Lehmann's bounds on two ¹A₁g levels of BeH₄⁶⁺ (centred square, R = 0.8 bohr)

Two electrons move in the continuum around fixed nuclei: H(1), H(2), H(3) and H(4) go round a square, at a distance R from Be at its centre, where R = 0.8. In atomic units Ĥ = h₁ + h₂ + 1/r₁₂, with h = −∇²/2 − 4/r_Be − 1/r_H(1) − 1/r_H(2) − 1/r_H(3) − 1/r_H(4). Energies omit the nuclear repulsion, 4·4/0.8 + 4·1/1.131 + 2·1/1.6 ≈ 24.79. The point group is D4h, with Be at (0, 0, 0) and H(1) at (0.80, 0, 0) and the others placed by symmetry. In the sector ¹A₁g (totally symmetric), the levels are E₀ ≤ E₁ ≤ …, with each multiplet counted once. Enclose the lowest few together.

Energy bounds are rounded outwards (lower ones and ρ down, upper ones up), and certified gaps are rounded up. The height above E₀ and its percentage come from the printed bounds.

The states of h below −2.5 are counted by the eigenvalues above 1 of its Birman–Schwinger kernel. Expanding that in 1425 Sturmians, with a bound on the rest, shows that eigenvalue number 15 is at most 0.919, so there are only 14: 4×a₁g + 2×eu + 2×a₂u + b₁g + b₂g + eg. Gaussian orbitals |i⟩ approximate those, and b₁g + 3×eu + b₂g + 3×a₁g + 2×a₂u + eg more, marked °, allow for correlation. Bounds on their residuals prove h ≥ Σ eᵢ|i⟩⟨i| − 2.5(1 − P), where P projects on all 29. These are the main ones used below, with their radius about the centre of charge, their mean inverse distance from each kind of centre (which shows where they sit) and their e:

orbital | √⟨r²⟩ | ⟨1/r_Be⟩ | ⟨1/r_H(1)⟩ | e
1a₁g | 0.424 | 4.03 | 1.25 | −12.987
1eu | 0.932 | 1.37 | 1.20 | −6.344
2a₁g | 1.16 | 1.53 | 1.00 | −5.511
3a₁g | 1.6 | 0.78 | 0.72 | −3.270
4a₁g | 2.3 | 0.73 | 0.55 | −2.755
5a₁g° | 1.5 | 1.11 | 1.09 | −1.201
6a₁g° | 1.8 | 1.30 | 0.84 | −0.971

Without repulsion a configuration has its bare energy, the sum of its e. A state with an electron outside P is only known to lie above −12.987 − 2.5 = −15.487, a ceiling on every bound from these orbitals. Bazley's projection restores part of the repulsion: by Cauchy–Schwarz, 1/r₁₂ is at least the operator that is (Q r₁₂ Q)⁻¹ on a set Q of configurations and 0 elsewhere, so that replacement lowers every level.

Alone in Q, a configuration is lifted by 1/⟨r₁₂⟩, which is less than its true ⟨1/r₁₂⟩, while the others stay at their bare energies. The lowest few are:

sector | configuration | bare | ⟨r₁₂⟩ | bare + 1/⟨r₁₂⟩ | ⟨1/r₁₂⟩
¹A₁g | (1a₁g)² | −12.987 − 12.987 = −25.974 | 0.5381 | −24.12 | 2.53
¹A₁g | 1a₁g 2a₁g | −12.987 − 5.511 = −18.498 | 1.120 | −17.61 | 1.35
¹A₁g | 1a₁g 3a₁g | −12.987 − 3.270 = −16.257 | 1.518 | −15.60 | 0.784
¹A₁g | 1a₁g 4a₁g | −12.987 − 2.755 = −15.742 | 2.187 | −15.28 | 0.663
¹A₁g | 1a₁g 5a₁g° | −12.987 − 1.201 = −14.188 | 1.311 | −13.43 | 1.12
¹A₁g | 1a₁g 6a₁g° | −12.987 − 0.971 = −13.958 | 1.582 | −13.33 | 1.14
¹A₁g | (1eu)² | −6.344 − 6.344 = −12.688 | 1.178 | −11.84 | 1.21

That projection supplies a ρ ≤ Eₙ. Take the lowest n Ritz functions ψ of K correlated Gaussians, with upper bounds λ and residuals r = (Ĥ − λ)ψ. If their matrix of (Ĥ − x)(Ĥ − ρ) has k negative eigenvalues, then at least k levels lie between x and ρ, so Eₙ₋ₖ > x. That is Lehmann's bound. Even with half its kinetic energy, h is certified to stay above −22. So with T the electrons' kinetic energy and any s > 0, Ĥ + c ≥ (T + s)/2 for c = 44 + s/2. Dividing the product by Ĥ + c gives a weighted bound, in which (ρ + c)μ takes the place of ‖r‖² when x is near λ, for a certified μ ≥ 2⟨r|(T + s)⁻¹|r⟩. For comparison, "one by one" estimates the gap from applying that to single functions from the top down, each taking as its ρ the better of the result for the level above and Bazley's bound on it.

¹A₁g has 7·8/2 (a₁g⊗a₁g) + 5·6/2 (eu⊗eu) + 4·5/2 (a₂u⊗a₂u) + 2·3/2 (b₁g⊗b₁g) + 2·3/2 (b₂g⊗b₂g) + 2·3/2 (eg⊗eg) = 62 configurations. With Q made from the lowest orbitals:

orbitals | size of Q | E₀ ≥ | E₁ ≥ | E₂ ≥
1 | 1 | −24.116 | −18.498 | −16.257
3 | 2 | −24.098 | −18.498 | −16.257
4 | 4 | −24.006 | −17.515 | −16.257
5 | 5 | −24.002 | −17.511 | −16.257
7 | 7 | −24.001 | −17.510 | −16.257
14 | 19 | −23.971 | −17.463 | −15.592
20 | 34 | −23.958 | −17.452 | −15.547
29 | 62 | −23.752 | −17.300 | −15.535

Take n = 2, ρ = −15.535, s = 10 and c = 49. In brackets is each Ritz value's gap to its weighted lower bound, with both rounded outwards:

K | λ₀ | λ₁ | seconds
4 | −23.287 (4.611) | −16.891 (8.647) | 0.7
8 | −23.524 (0.530) | −17.147 (3.155) | 1.8
16 | −23.576 (0.141) | −17.217 (0.598) | 4.3
32 | −23.589 (0.015) | −17.229 (0.090) | 12
64 | −23.5904 (0.0012) | −17.2315 (0.0092) | 38
128 | −23.59048 (0.00012) | −17.23167 (0.00080) | 140

At K = 128, the certified gaps compare with the estimates from the matrix's diagonal alone:

level | ‖r‖²/(ρ − λ) | unweighted gap | μ(ρ + c)/(ρ − λ) | weighted gap | one by one
E₀ | 2.64/8.05548 ≈ 0.33 | 0.34 | 2.63×10⁻⁵·33.465/8.05548 ≈ 0.00011 | 0.00012 | 0.00013
E₁ | 2.06/1.69667 ≈ 1.2 | 1.3 | 3.99×10⁻⁵·33.465/1.69667 ≈ 0.00079 | 0.00080 | 0.00079

level | leading configurations (uncertified) | best enclosure | height above E₀
E₀ | (1a₁g)² 98% | [−23.59060, −23.59048] | —
E₁ | 1a₁g 2a₁g 95% | [−17.23247, −17.23167] | [6.35801, 6.35893] (±0.0072%)